Casimir bounds for Fe₇Cr₄ as a ring of 10 with one edge capped

Sites 1, 2, 3, 5, 8, 10, 11 are Fe³⁺ (s = 5/2); sites 4, 6, 7, 9 are Cr³⁺ (s = 3/2). H = Σ J Sᵢ·Sⱼ over 12 bonds (model values, cm⁻¹):
J = 30 on 1–2, 1–10, 2–3
J = 10 on 1–11, 2–11, 3–4, 4–5, 5–6, 7–8, 8–9, 9–10
J = 6 on 6–7
Bound E₀, the lowest of its 7.2×10⁷ energies, by splitting H into solvable pieces.

Bounds, including those in the coupled state's steps, are rounded outwards (lower ones down, upper ones up). Gaps, the slack and its shares come from the printed numbers.

If H is a sum of pieces, E₀ is at least the sum of their lowest eigenvalues. S(A) sums the spins on the sites A, so S(A)² = Σ s(s+1) + 2Σ Sᵢ·Sⱼ. Two such spins of sizes a and b, coupled to c (written a ⊗ b → c), have S(A)·S(B) = [c(c+1) − a(a+1) − b(b+1)]/2. Images are under (1 2)(3 10)(4 9)(5 8)(6 7).

Minimizing each bond, E₀ ≥ −3×30×(5/2)×(5/2 + 1) − 2×10×(5/2)×(5/2 + 1) − 6×10×(3/2)×(5/2 + 1) − 6×(3/2)×(3/2 + 1) = −1300. That would need S₁·S(2,10,11) = −3×8.75 = −26.25, below its minimum −21.25.

A star is a site with some of its neighbours. A linear program shares the couplings among stars:
  10 S₁·S(2,10,11) ≥ −10×(5/2)×(15/2 + 1) = −212.5; likewise S₂·S(1,3,11)
  5 S₁·S(2,10) ≥ −5×(5/2)×(5 + 1) = −75; likewise S₂·S(1,3)
  7 S₃·S(2,4) ≥ −7×(5/2)×(4 + 1) = −87.5; likewise S₁₀·S(1,9)
  3 S₄·S(3,5) ≥ −3×(3/2)×(5 + 1) = −27; likewise S₉·S(8,10)
  7 S₅·S(4,6) ≥ −7×(5/2)×(3 + 1) = −70; likewise S₈·S(7,9)
  3 S₆·S(5,7) ≥ −3×(3/2)×(4 + 1) = −22.5; likewise S₇·S(6,8)
  8 S₁·S₁₀ ≥ −8×(5/2)×(5/2 + 1) = −70; likewise S₂·S₃
Pairs in several pieces get their full J: 2×10 + 2×5 = 30 on 1–2; 10 + 8 + 7 + 5 = 30 on 1–10; 7 + 3 = 10 on 3–4, 4–5, 5–6; 2×3 = 6 on 6–7 (and pairs equivalent by symmetry). So E₀ ≥ −2×212.5 − 2×75 − 2×87.5 − 2×27 − 2×70 − 2×22.5 − 2×70 = −1129. No weights do better: ⟨Sᵢ·Sⱼ⟩ = −6.25 on 1–2, 1–11, 2–11; −8.75 on 1–10, 2–3; −3.75 on 3–4, 9–10; −5.25 on 4–5, 8–9; −4.75 on 5–6, 7–8; −2.75 on 6–7 obeys all such inequalities at this energy. But it makes S(1,2,11)² = 26.25 + 2×(−3×6.25) = −11.25, below its minimum 0.75.

Adding triangles:
  10 S₁·S(2,10) ≥ −10×(5/2)×(5 + 1) = −150; likewise S₂·S(1,3)
  5 S(1,2,11)² ≥ 5×(1/2)×(3/2) = 3.75
  10 S₃·S(2,4) ≥ −10×(5/2)×(4 + 1) = −125; likewise S₁₀·S(1,9)
  7 S₅·S(4,6) ≥ −7×(5/2)×(3 + 1) = −70; likewise S₈·S(7,9)
  3 S₆·S(5,7) ≥ −3×(3/2)×(4 + 1) = −22.5; likewise S₇·S(6,8)
  10 S₁·S₁₀ ≥ −10×(5/2)×(5/2 + 1) = −87.5; likewise S₂·S₃
  3 S₄·S₅ ≥ −3×(3/2)×(5/2 + 1) = −15.75; likewise S₈·S₉
Pairs in several pieces get their full J: 3×10 = 30 on 1–2, 1–10; 7 + 3 = 10 on 4–5, 5–6; 2×3 = 6 on 6–7 (and pairs equivalent by symmetry). Subtract the squares' s(s+1) terms, 15×8.75 = 131.25. So E₀ ≥ −2×150 + 3.75 − 2×125 − 2×70 − 2×22.5 − 2×87.5 − 2×15.75 − 131.25 = −1069.

S(A)², S(B)² and S(A)·S(B) commute, so mixed pieces are solvable too, bonded or not:
  10 S₁·S(2,10,11) + 1.95 S(2,10,11)² is least at 5/2 ⊗ 11/2 → 3: 10×(−16.25) + 1.95×35.75 = −92.7875 [2 images]
  5 S₁·S(2,10) − 1.95 S(2,10)² is least at 5/2 ⊗ 5 → 5/2: 5×(−15) − 1.95×30 = −133.5 [2 images]
  10 S₄·S(3,5) ≥ −10×(3/2)×(5 + 1) = −90; likewise S₉·S(8,10)
  3 S₆·S(5,7) ≥ −3×(3/2)×(4 + 1) = −22.5; likewise S₇·S(6,8)
  −3.9 S₁₁·S(1,10) + 7.5 S(1,10)² is least at 5/2 ⊗ 0 → 5/2: −3.9×0 + 7.5×0 = 0 [2 images]
  7 S₅·S₆ ≥ −7×(3/2)×(5/2 + 1) = −36.75; likewise S₇·S₈
Pairs in several pieces get their full J: 2×10 + 2×5 = 30 on 1–2; 3.9 − 3.9 = 0 on 1–3, 3–11; 15 + 10 + 5 = 30 on 1–10; 10 + 3.9 − 3.9 = 10 on 1–11; 7 + 3 = 10 on 5–6; 2×3 = 6 on 6–7 (and pairs equivalent by symmetry). Subtract the squares' s(s+1) terms, 33.9×8.75 = 296.625. So E₀ ≥ −2×92.7875 − 2×133.5 − 2×90 − 2×22.5 − 2×36.75 − 296.625 = −1047.7.

Any state's mean energy bounds E₀ from above. A collinear state with 2, 4, 6, 8, 10 down frustrates 1–11 and gives −3×187.5 − 62.5 − 6×37.5 − 13.5 + 62.5 = −801. In a coupled state Sᵢ acts as gᵢS(A) (projection theorem), with g = 1 at first. Joining A to B adds the energy K times the product S(A)·S(B), where K = Σ J gᵢgⱼ over the bonds between them:
  Align S(2,10) to 5: g = 1/2.
  Align S(5,7) to 4: g = 3/8 for s = 3/2 and 5/8 for s = 5/2.
  S₁ with S(2,10), 5/2 ⊗ 5 → 5/2: product (8.75 − 8.75 − 30)/2 = −15, K = 2×30×(1/2) = 30, energy −450; g scales by (8.75 − 15)/8.75 = −5/7 and 12/7.
  S(5,7) with S₆, 4 ⊗ 3/2 → 5/2: product (8.75 − 20 − 3.75)/2 = −7.5, K = 10×(5/8) + 6×(3/8) = 8.5, energy −63.75; g scales by (20 − 7.5)/8.75 = 10/7 and −3/7.
  S(5,6,7) with S₉, 5/2 ⊗ 3/2 → 4: product (20 − 8.75 − 3.75)/2 = 3.75, K = 0, energy 0; g scales by (8.75 + 3.75)/20 = 5/8 and 3/8.
  S(5,6,7,9) with S₈, 4 ⊗ 5/2 → 3/2: product (3.75 − 20 − 8.75)/2 = −12.5, K = 10×(75/224) + 10×(3/8) = 795/112, energy < −88.72; g scales by (20 − 12.5)/3.75 = 2 and −1.
  S(1,2,10) with S₄, 5/2 ⊗ 3/2 → 4: product (20 − 8.75 − 3.75)/2 = 3.75, K = 0, energy 0; g scales by (8.75 + 3.75)/20 = 5/8 and 3/8.
  S₃ with S(5…9), 5/2 ⊗ 3/2 → 4: product (20 − 8.75 − 3.75)/2 = 3.75, K = 0, energy 0; g scales by (8.75 + 3.75)/20 = 5/8 and 3/8.
  S(1,2,4,10) with S(3,5…9), 4 ⊗ 4 → 0: product (0 − 20 − 20)/2 = −20, K = 30×(15/28)×(5/8) + 10×(3/8)×(5/8) + 10×(3/8)×(375/896) + 10×(9/32)×(15/28) > 15.4645, energy < −309.29.
So E₀ ≤ −450 − 63.75 − 88.72 − 309.29 = −911.76, with S = 5/2 carried by S₁₁.

method | certified E₀ | relative gap to −960.47
12 bonds | ≥ −1300.00 | 35%
+ 17 stars | ≥ −1129.00 | 18%
+ 1 triangle | ≥ −1069.00 | 11%
12 pieces as above | ≥ −1047.70 | 9.1%
best mixed pieces found on pairs, ≤ 6 connected sites, stars or bicliques (0.3 s) | ≥ −1042.16 | 8.5%
SDP, ⟨O†O⟩ ≥ 0 for O linear in the spins (30 moments, <0.1 s) | ≥ −1167.93 | 22%
SDP, O quadratic (820 moments, 0.8 s) | ≥ −968.05 | 0.79%
collinear | ≤ −801.00 | 17%
coupled | ≤ −911.76 | 5.1%
matrix-product state (80 multiplets kept, S = 5/2, 3 s) | ≤ −960.47 | 0

Uncertified ⟨Sᵢ·Sⱼ⟩, averaged over images, in the matrix-product state (coupled state in brackets): −6.61 (−7.50) on 1–2, −7.69 (−7.10) on 1–10, −1.04 (0.00) on 1–11, −3.88 (−3.85) on 3–4, −4.56 (−3.91) on 4–5, −4.91 (−4.44) on 5–6, −2.15 (−2.81) on 6–7. The last split's slack, −960.47 + 1047.7 = 87.23, divides among its pieces by how far their means in that state (from unrounded correlations) exceed their minima:
piece | mean | minimum | share with images
−3.9 S₁₁·S(1,10) + 7.5 S(1,10)² | 16 | 0 | 37%
10 S₁·S(2,10,11) + 1.95 S(2,10,11)² | −80.6 | −92.7875 | 28%
5 S₁·S(2,10) − 1.95 S(2,10)² | −127.3 | −133.5 | 14%
10 S₄·S(3,5) | −84.4 | −90 | 13%
7 S₅·S₆ | −34.4 | −36.75 | 5%
3 S₆·S(5,7) | −21.2 | −22.5 | 3%